The order of the levels of a Woods–Saxon model of the neutrons in ¹⁸⁴W

In the continuum in three dimensions, H = −21∇² + V(r), in MeV and fm, with V(r) = −45/(1 + e^(1.5(r − 7.2))). The spin–orbit term −0.7(ℓ·s)V′/r is added. The parameters are round model values. A level's label starts with its number of radial nodes plus one. In what order do the bound levels come, as 110 spin-½ particles fill them, and how short a proof does each step have?

Bounds are rounded outwards (lower ones down, upper ones up), and each staircase's heights away from the curve that it bounds, sometimes with an extra margin. Gaps between levels come from the printed numbers.

At a fixed energy ε, the reduced radial function obeys w″ = Qw, with Q = ℓ(ℓ + 1)/r² + (U − ε)/21 and U the whole potential. By Sturm's theorem its zeros count the sector's levels below ε, and raising Q can only remove zeros. So a staircase above Q can prove that one level is below ε, and a staircase below Q that the next is above. The table lists consecutive levels from a validated integration, leaving out the deepest, with the running number of states. It then gives the gap to the next level, between the middles of their intervals and relative to the lower one's binding energy, a separating ε, and the fewest steps found for the two staircases, with at most 60 each and round radii.

level | E between | states | gap | ε | steps
2d3/2 | −13.934 and −13.933 | 68 | 1.3% | – | none found
3s1/2 | −13.748 and −13.747 | 70 | 3.4% | – | none found
1h11/2 | −13.285 and −13.284 | 82 | 35% | −11 | 12 + 8
1h9/2 | −8.6742 and −8.6741 | 92 | 0.72% | – | none found
2f7/2 | −8.6116 and −8.6115 | 100 | 25% | −7.6 | 47 + 42
3p3/2 | −6.4954 and −6.4953 | 104 | 1.0% | – | none found
1i13/2 | −6.4305 and −6.4304 | 118 | 5.4% | – | none found
2f5/2 | −6.081 and −6.080 | 124 | 8.9% | – | none found
3p1/2 | −5.537 and −5.536 | 126 | 68% | −4 | 31 + 19
2g9/2 | −1.760 and −1.759 | 136 | – | – | –
In this model the 110 particles leave eight places free in 1i13/2.

One of these pairs of staircases is written out below. On a step of height ±k², let a be k times its length. Then y = w′/w becomes k(y + k tanh a)/(k + y tanh a) for +k², and k(y − k tan a)/(k + y tan a) for −k². w starts at zero, and the last step adds a zero if it's entered with y < −k. A wall is an infinitely high step, which starts w at zero or ends the count. Each row gives the radius where a step ends, its height (proved in interval arithmetic), a, the new y and the zeros so far. The proof itself uses unrounded a and y.

For 1h11/2 < −11, ℓ = 5 and ℓ·s = 5/2, and a staircase above Q must give at least one zero:
r | height | a | y | zeros
2.7 | wall | – | ∞ | 0
3.6 | 2.497 | 1.422 | 1.775 | 0
4.2 | 0.699 | 0.5016 | 1.090 | 0
4.7 | 0.091 | 0.1508 | 0.7367 | 0
5.1 | −0.238 | 0.1951 | 0.4931 | 0
5.5 | −0.421 | 0.2595 | 0.2670 | 0
6.4 | −0.54 | 0.6614 | −0.2377 | 0
6.8 | −0.4 | 0.2530 | −0.4444 | 0
7.1 | −0.229 | 0.1436 | −0.5933 | 0
7.5 | 0.045 | 0.08485 | −0.7538 | 0
8 | 0.372 | 0.3050 | −0.9037 | 0
∞ | 0.784 | – | k ≈ 0.8854 | 1

For 1h9/2 > −11, ℓ = 5 and ℓ·s = −3, and a staircase below Q must give no zeros:
r | height | a | y | zeros
3.4 | 0.989 | 3.381 | 0.9968 | 0
4.1 | 0.201 | 0.3138 | 0.6762 | 0
4.7 | −0.18 | 0.2546 | 0.3999 | 0
6.3 | −0.393 | 1.003 | −0.2915 | 0
6.7 | −0.247 | 0.1988 | −0.4440 | 0
7.1 | −0.044 | 0.08390 | −0.5617 | 0
7.7 | 0.203 | 0.2703 | −0.6599 | 0
∞ | 0.523 | – | k ≈ 0.7232 | 0